Grand potential of free fermions on the honeycomb lattice at T = 1/2

The infinite honeycomb lattice has sites A and B in each cell (r₁,r₂). The bonds are A–B, A–B(−1,0), A–B(0,−1) and their translates, where a bare letter means cell 0. Spinless fermions hop with the one-particle matrix h, whose elements are −1 on every bond, at zero chemical potential. With Boltzmann's constant 1, bound W = −T ln 2 − Ω, where Ω is the grand potential per site.

Bounds are rounded outwards (lower ones down, upper ones up), and the gaps between them come from the printed numbers.

Over h's eigenvalues ε, Ω = ⟨ε⟩/2 − T⟨ln 2cosh(ε/2T)⟩. So W is the mean of g(x) = (1/2) ln cosh(√x) over the spectrum of x = h². As a sum of T ln(1 + x/ν²) over Matsubara frequencies ν, g has derivatives of alternating sign. The largest absolute row sum of h is 3, so x ≤ 9.

Summing the squares in a row of hᵏ gives the diagonal of h²ᵏ.
h²: 3×1² = 3; h⁴: 3² + 6×1² = 15; h⁶: 3×5² + 3×2² + 6×1² = 93; h⁸: 15² + 6×8² + 6×2² + 6×1² = 639.

For k = 0, 1, …, the moments mₖ = ⟨xᵏ⟩ begin 1, 3, 15, 93, 639, 4653, 35169, 272835. The means of (9 − x)xᵏ begin 6, 12, 42, 198, 1098, 6708.

A Gauss, Radau or Lobatto rule replaces the spectrum by a few weighted nodes with the same moments up to order K, fixing none, one or both ends of x's range as nodes. The others are the roots of a polynomial that is orthogonal under the weight which vanishes at those ends. The rule integrates a Hermite interpolant of g, whose remainder has one sign, so rules with a node at 0 give lower bounds and the others upper bounds.
K = 1: Lobatto gives (2/3) g(0) + (1/3) g(9), so W ≥ 0.384.
   Gauss gives g(3), so W ≤ 0.535.
K = 2: Radau gives (2/5) g(0) + (3/5) g(5), so W ≥ 0.466.
   Radau gives (6/7) g(2) + (1/7) g(9) ≈ 0.334 + 0.165, so W ≤ 0.499.
K = 3: Lobatto gives (2/7) g(0) + (48/77) g(7/2) + (1/11) g(9) ≈ 0 + 0.37437 + 0.10497, so W ≥ 0.4793.
   Gauss, from the roots of x² − 8x + 9, gives 0.6890 g(4 − √7) + 0.3110 g(4 + √7) ≈ 0.1942 + 0.2940, so W ≤ 0.4882.
K = 4: Radau, from the roots of 3x² − 29x + 52, gives (5/26) g(0) + 0.5879 g((29 − √217)/6) + 0.2198 g((29 + √217)/6) ≈ 0 + 0.2627 + 0.2210, so W ≥ 0.4837.
   Radau, from the roots of 3x² − 19x + 17, gives 0.59028 g((19 − √157)/6) + 0.35354 g((19 + √157)/6) + (5/89) g(9) ≈ 0.1368 + 0.2845 + 0.0649, so W ≤ 0.4862.
K = 5: Lobatto, from the roots of 17x² − 135x + 192, gives (41/288) g(0) + 0.55322 g(1.8560) + 0.26299 g(6.0852) + (22/531) g(9) ≈ 0 + 0.20267 + 0.23417 + 0.04784, so W ≥ 0.48468.
   Gauss, from the roots of 5x³ − 63x² + 204x − 132, gives 0.49109 g(0.85976) + 0.36018 g(3.9331) + 0.14873 g(7.8072) ≈ 0.09319 + 0.23571 + 0.15652, so W ≤ 0.48542.
K = 6: Radau, from the roots of 44x³ − 633x² + 2555x − 2524, gives (131/1262) g(0) + 0.50615021 g(1.4661594) + 0.27609323 g(4.8452287) + 0.11395307 g(8.0749756) ≈ 0 + 0.15254166 + 0.20986049 + 0.12260778, so W ≥ 0.48500.
   Radau, from the roots of 41x³ − 438x² + 1175x − 637, gives 0.419036 g(0.7245) + 0.362155 g(3.14914) + 0.188687 g(6.809) + (131/4349) g(9) ≈ 0.06819 + 0.20096 + 0.18130 + 0.03478, so W ≤ 0.48523.

Gaps are relative to the last row's midpoint, W ≈ 0.485, and some odd K are skipped.
K | W ≥ | W ≤ | gap/W
6 | 0.48500 | 0.48523 | 0.047%
7 | 0.485091 | 0.485162 | 0.015%
8 | 0.485118 | 0.485142 | 0.0049%
10 | 0.4851293 | 0.4851319 | 0.00054%
12 | 0.48513052 | 0.48513080 | 5.8×10⁻⁵%
These rules and 20 exact moments took 0.07 s. The high-temperature series begins 3/4 − 5/8 + 31/30 − 1207/560 ≈ −0.9970, with growing terms from the second on. Over a range of T, K = 8 gives:
T | W ≥ | W ≤
2 | 0.178628 | 0.178629
1 | 0.318449 | 0.318450
1/2 | 0.485118 | 0.485142
1/4 | 0.61944 | 0.62033
1/8 | 0.6987 | 0.7028

The derivatives of ½√x tanh(√x/2T) and of √x alternate too. At K = 12, the first gives the energy −0.7145995 ≤ ⟨H − μN⟩ ≤ −0.7145961 per site, hence for the entropy s = (⟨H − μN⟩ − Ω)/T, 0.2342092 ≤ s ≤ 0.2342166. The second gives −0.7881 ≤ Ω ≤ −0.7844 at T = 0.